Temple and Lehmann bounds for a sum of two powers in two dimensions, |m| = 1

In the continuum in two dimensions, H = −∇² + V(r) (ħ = 1, mass ½), with V(r) = √r − 4/r. Bound the lowest level E with |m| = 1, using N-term polynomials in r times r^(3/2) e^(−1.5r) or in r² times r^(3/2) e^(−0.5r²) as reduced radial functions. Errors are relative to the kinetic energy.

Bounds are rounded outwards (lower ones down, upper ones up), and Temple's parameter ρ is rounded down. Errors and the gap come from the printed numbers.

Temple's bound, E ≥ ⟨H⟩ − σ²/(ρ − ⟨H⟩) with σ² = ⟨H²⟩ − ⟨H⟩², follows from (H − E)(H − ρ) ≥ 0. It needs a ρ above ⟨H⟩ and no higher than the rest of this sector's spectrum. Interval arithmetic shows V ≥ 2.237 − 5.66/r. That Coulomb potential, a constant plus −b/r with b = 5.66, adds −b²/(2n + 3)² to that constant for n nodes. It therefore has its second level at 2.237 − (5.66/5)² ≈ 0.956, so take ρ = 0.95. For reference, node counting gives −0.63539547 < E < −0.63539546, with a kinetic energy near 2.29. The tables give the N-term Ritz upper bound, that state's variance and Temple bound, and Lehmann's lower bound. Brackets give errors from the middle of the node count's interval.

For u = r^(3/2) e^(−1.5r), Hu/u = 0.5/r − 2.25 + √r. ⟨1/r⟩ = 1 and ⟨√r⟩ = 35√3 √π/96 ≈ 1.119264, so ⟨H⟩ ≈ −0.630736. The square is 0.25/r² − 2.25/r + 1/√r + 5.0625 − 4.5√r + r, so ⟨H²⟩ ≈ 0.375000 − 2.250000 + 0.959369 + 5.062500 − 5.036686 + 1.333333 ≈ 0.44352 and σ² ≈ 0.04569. Temple subtracts 0.04569/1.581 ≈ 0.02890.
With u normalized and ru added, the matrices of 1, H and H² are S ≈ [[1, 1.33333], [1.33333, 2.22222]], H ≈ [[−0.630736, −0.821105], [−0.821105, −0.255358]] and G ≈ [[0.443516, 0.266141], [0.266141, 4.13024]]. From the unrounded entries, Ritz's equation is λ² − 1.19839λ − 1.15459 ≈ 0. Lehmann's bound, the best Temple bound in the span, is the root below ρ of det(G − ρH − λ(H − ρS)), here λ² − 8.108808λ − 5.606750 ≈ 0.
N | Ritz | its σ² | its Temple bound | Lehmann
1 | −0.6307 (0.21%) | 0.0457 | −0.660 (1.1%) | −0.660 (1.1%)
2 | −0.63109 (0.19%) | 0.0584 | −0.669 (1.5%) | −0.6409 (0.24%)
3 | −0.63517 (0.0098%) | 0.00328 | −0.6373 (0.083%) | −0.63585 (0.020%)
4 | −0.63539499 (0.000021%) | 0.0000117 | −0.6354024 (0.00030%) | −0.6353987 (0.00014%)
6 | −0.635395433 (1.4×10⁻⁶%) | 6.36×10⁻⁶ | −0.6353995 (0.00018%) | −0.6353973 (0.000080%)
At N = 6 (70 ms), the Ritz state's innermost 1% of probability carries 92% of σ², and its outermost 1% carries under 1%. The node count's ρ = 1.21 would take Lehmann's bound to −0.6353970 (0.000067%).

For u = r^(3/2) e^(−0.5r²), Hu/u = −4/r + 4 + √r − r². ⟨1/r⟩ = √π/2 ≈ 0.8862269, ⟨√r⟩ ≈ 1.133003 and ⟨r²⟩ = 2, so ⟨H⟩ ≈ −0.411905. The square is 16/r² − 32/r − 8/√r + 16 + 8√r + 9r − 8r² − 2r^(5/2) + r⁴, so ⟨H²⟩ ≈ 16.0000 − 28.3593 − 7.3525 + 16.0000 + 9.0640 + 11.9641 − 16.0000 − 5.0985 + 6.0000 ≈ 2.218 and σ² ≈ 2.048. Temple subtracts 2.048/1.362 ≈ 1.504.
Adding r²u gives S ≈ [[1, 2], [2, 6]], H ≈ [[−0.411905, −0.768105], [−0.768105, 2.99168]] and G ≈ [[2.21781, 2.55109], [2.55109, 19.035]]. From the unrounded entries, Ritz's equation is λ² − 1.79634λ − 0.911136 ≈ 0. Lehmann's is λ² − 3.38527λ − 9.17866 ≈ 0.
N | Ritz | its σ² | its Temple bound | Lehmann
1 | −0.41 (9.8%) | 2.05 | −1.92 (56%) | −1.92 (56%)
2 | −0.41 (9.8%) | 2.09 | −1.95 (57%) | −1.78 (50%)
3 | −0.548 (3.8%) | 1.67 | −1.67 (45%) | −1.28 (28%)
4 | −0.558 (3.4%) | 1.69 | −1.68 (46%) | −1.26 (27%)
6 | −0.594 (1.8%) | 1.47 | −1.55 (40%) | −1.10 (20%)
8 | −0.609 (1.2%) | 1.30 | −1.45 (36%) | −1.03 (17%)
At N = 8 (70 ms), the Ritz state's innermost 1% of probability carries 75% of σ², and its outermost 1% carries 1%.

With ρ = 0.95, the tables give at best −0.6353973 ≤ E ≤ −0.635395433, a gap of 0.000082%.